Ground-state conditions on ⟨ZZ⟩ for the transverse-field Ising ferromagnet on a bond-depleted body-centred cubic lattice, J = (−0.5, −1, −0.4), h = 1.5

Spins 1/2 with Pauli matrices X, Y, Z sit on an infinite body-centred cubic lattice with 1/4 of its bonds removed. Its 3D cell has four sites (A, B1, B2, C), and B1(−1,0,0) is B1 shifted by (−1,0,0) cells. Each cell's twelve bonds form three symmetry classes:
class 1, J₁ = −0.5: A–B1(−1,0,0), A–B1(−1,1,0), A–B2(1,0,0), A–B2(1,0,−1) (making sheets)
class 2, J₂ = −1: A–B1, A–B1(0,1,0), A–B2, A–B2(0,0,−1) (making sheets)
class 3, J₃ = −0.4: B1–C, B1–C(0,0,−1), B2–C, B2–C(0,1,0) (making sheets)
H = Σ J ZᵢZⱼ − h Σ Xᵢ counts each bond once, with h = 1.5. Bound z₁, the mean of ⟨ZZ⟩ over the class-1 bonds, from both sides, for every periodic state that has the least energy per site, e.

Bounds and ranges are rounded outwards (lower ends down, upper ends up). Widths and percentages come from the printed numbers.

Let z₁, z₂, z₃ be the means of ⟨ZZ⟩ over each class and x(A), x(B), x(C) those of ⟨X⟩ over each letter's sites. Then e = −0.5 z₁ − z₂ − 0.4 z₃ − 0.375 x(A) − 0.75 x(B) − 0.375 x(C). A ground state is stationary, ⟨[H, O]⟩ = 0 for any local O. It is also stable, ⟨P†[H, P]⟩ ≥ 0, as no local operator P can lower its energy (Bratteli–Kishimoto–Robinson). Both conditions are linear in the state, so they survive averaging over symmetries.

Call A site 0 and its neighbours B1(−1,0,0), B2(1,0,0), B1(−1,1,0), B2(1,0,−1), B1, B2, B1(0,1,0), B2(0,0,−1) sites 1 to 8. Then
  [H, Z₀]/2i = 1.5 Y₀
  [H, Y₀]/2i = −1.5 Z₀ + 0.5 X₀Z₁ + 0.5 X₀Z₂ + 0.5 X₀Z₃ + 0.5 X₀Z₄ + X₀Z₅ + X₀Z₆ + X₀Z₇ + X₀Z₈
For P = aZ₀ + ibY₀, stability reads a²(1.5 x(A)) + 2ab(1.5) + b²(1.5 x(A) + 2z₁ + 4z₂) ≥ 0 for all real a and b. So x(A) > 0 and, since |⟨ZZ⟩| ≤ 1, the determinant gives 1.5 x(A)² + 6x(A) ≥ 1.5. That alone proves x(A) ≥ 0.236.
Stationarity of Y₀Z₁, with equivalent strings merged, is
  0.5 x(A) + 1.5 ⟨Y₀Y₁⟩ − 1.5 z₁ + ⟨X₀Z₁Z₂⟩ + 0.5 ⟨X₀Z₁Z₃⟩ + ⟨X₀Z₁Z₅⟩ + 2⟨X₀Z₁Z₆⟩ + ⟨X₀Z₁Z₇⟩ = 0.

Any state bounds e from above. These repeat a unit along the given cell vectors, perhaps with commuting or disjoint gates on top, so that interval arithmetic can evaluate them on the infinite lattice.
optimized unit | repeated by | e ≤
four unentangled spins | (1,0,0) (0,1,0) (0,0,1) | −2.2494
four spins with 12 commuting gates exp(−iθSᶻSᶻ), one a bond, in local axes | (1,0,0) (0,1,0) (0,0,1) | −2.2515
one 16-site cluster | (1,0,1) (1,0,−1) (0,2,0) | −2.2509
one 16-site cluster joined by three 4-site and one 3-site gate | (1,0,1) (1,0,−1) (0,2,0) | −2.2513

The matrix ⟨P†Q⟩ over any list of operators is positive semidefinite in every state. A ground state averaged over symmetries keeps its energy, so entries can be equated under translations and 8 point operations, and many vanish or coincide by spin symmetries and time reversal. Optimizing over the remaining entries, or moments, is a semidefinite program, whose dual certificate is verified in interval arithmetic. Lists are centred on A, B1 and C, with 1 included, and reach is the sum of an operator's sites' distances from the centre, in bonds. This positivity uses X, Y, Z to reach 2 (105+87+63); H's own bond strings to reach 1 (8+6+4); other Pauli strings on bonds to reach 1 (64+48+32). Stability uses X, Y, Z to reach 1 (27+21+15); bond strings to reach 1 (72+54+36). The equations come from those short products O of two listed operators whose commutator needs no new moment. Each row minimizes and maximizes z₁, and also e where no trial energy is assumed.
row | constraints | moments | equations | z₁ | width, of the possible 2 | e | seconds for z₁
1 | positivity, and e at most the unentangled state's | 760 | 0 | 0.829 to 0.915 | 4.3% | ≥ −2.2550 | 2
2 | positivity, and e at most the best trial state's | 760 | 0 | 0.839 to 0.907 | 3.4% | ≥ −2.2550 | 2
3 | positivity and stationarity, with no trial state | 760 | 24 | −0.902 to 0.902 | 90% | −2.2548 to 2.2548 | 2
4 | row 3, and stability for P on one site | 760 | 24 | −0.387 to 0.885 | 64% | −2.2548 to −1.5124 | 2
5 | row 3, and stability for sums of one-site operators | 760 | 24 | −0.308 to 0.885 | 60% | −2.2548 to −1.6031 | 2
6 | row 5, with bond strings in those sums | 1313 | 93 | −0.185 to 0.882 | 53% | −2.2539 to −1.6658 | 7
7 | row 6 without stationarity | 1313 | 0 | −0.231 to 0.883 | 56% | −2.2541 to −1.6497 | 6
8 | row 6, and e at most the best trial state's | 1313 | 93 | 0.868 to 0.882 | 0.70% | ≥ −2.2539 | 8
9 | row 8 with longer lists | 3132 | 130 | 0.872 to 0.882 | 0.50% | ≥ −2.2532 | 57

Row 9 takes X, Y, Z to reach 3 (273+243+207); H's own bond strings to reach 3 (48+40+24) for positivity. The trial energy alone (row 2) leaves a window of 0.068, stability and stationarity alone (row 6) leave 1.067, and together (row 8) they leave 0.014. With no wavefunction at all, the conditions prove e ≤ −1.6658, which is weaker than even the unentangled state.

The rows' certificates aren't printed. Row 9 gives the best lower bound on e, and a trial state the best upper one. So −2.2532 ≤ e ≤ −2.2515. Quantum Monte Carlo on 1152 sites at temperature 1/10 gives an uncertified −2.2514 ± 0.0004, which is 0.0001 above the upper bound, but within its error of it.
The result is 0.872 ≤ z₁ ≤ 0.882, from row 9. The unentangled state has 0.885, which is ruled out, and the best trial state has 0.881. Row 8 also bounds other symmetry-averaged means:
mean | proved range
z₂ | 0.872 to 0.883
z₃ | 0.629 to 0.642
x(A) | 0.268 to 0.283
ZZ on A–C (2 steps apart) | 0.654 to 0.670
ZZ on A–A(1,0,0) (2 steps apart) | 0.913 to 0.929
ZZ on A–B1(1,0,0) (3 steps apart) | 0.859 to 0.885

At other fields, row 6 needs no trial state to give:
h | z₁ | e | width of e's range, relative to its lower end
0.5 | −0.914 to 0.988 | −1.9410 to −0.6859 | 65%
1 | −0.526 to 0.950 | −2.0610 to −1.1840 | 43%
2 | −0.003 to 0.783 | −2.5129 to −2.1449 | 15%
2.5 | 0.059 to 0.653 | −2.8323 to −2.6257 | 7.3%
3.5 | 0.066 to 0.316 | −3.6369 to −3.5964 | 1.1%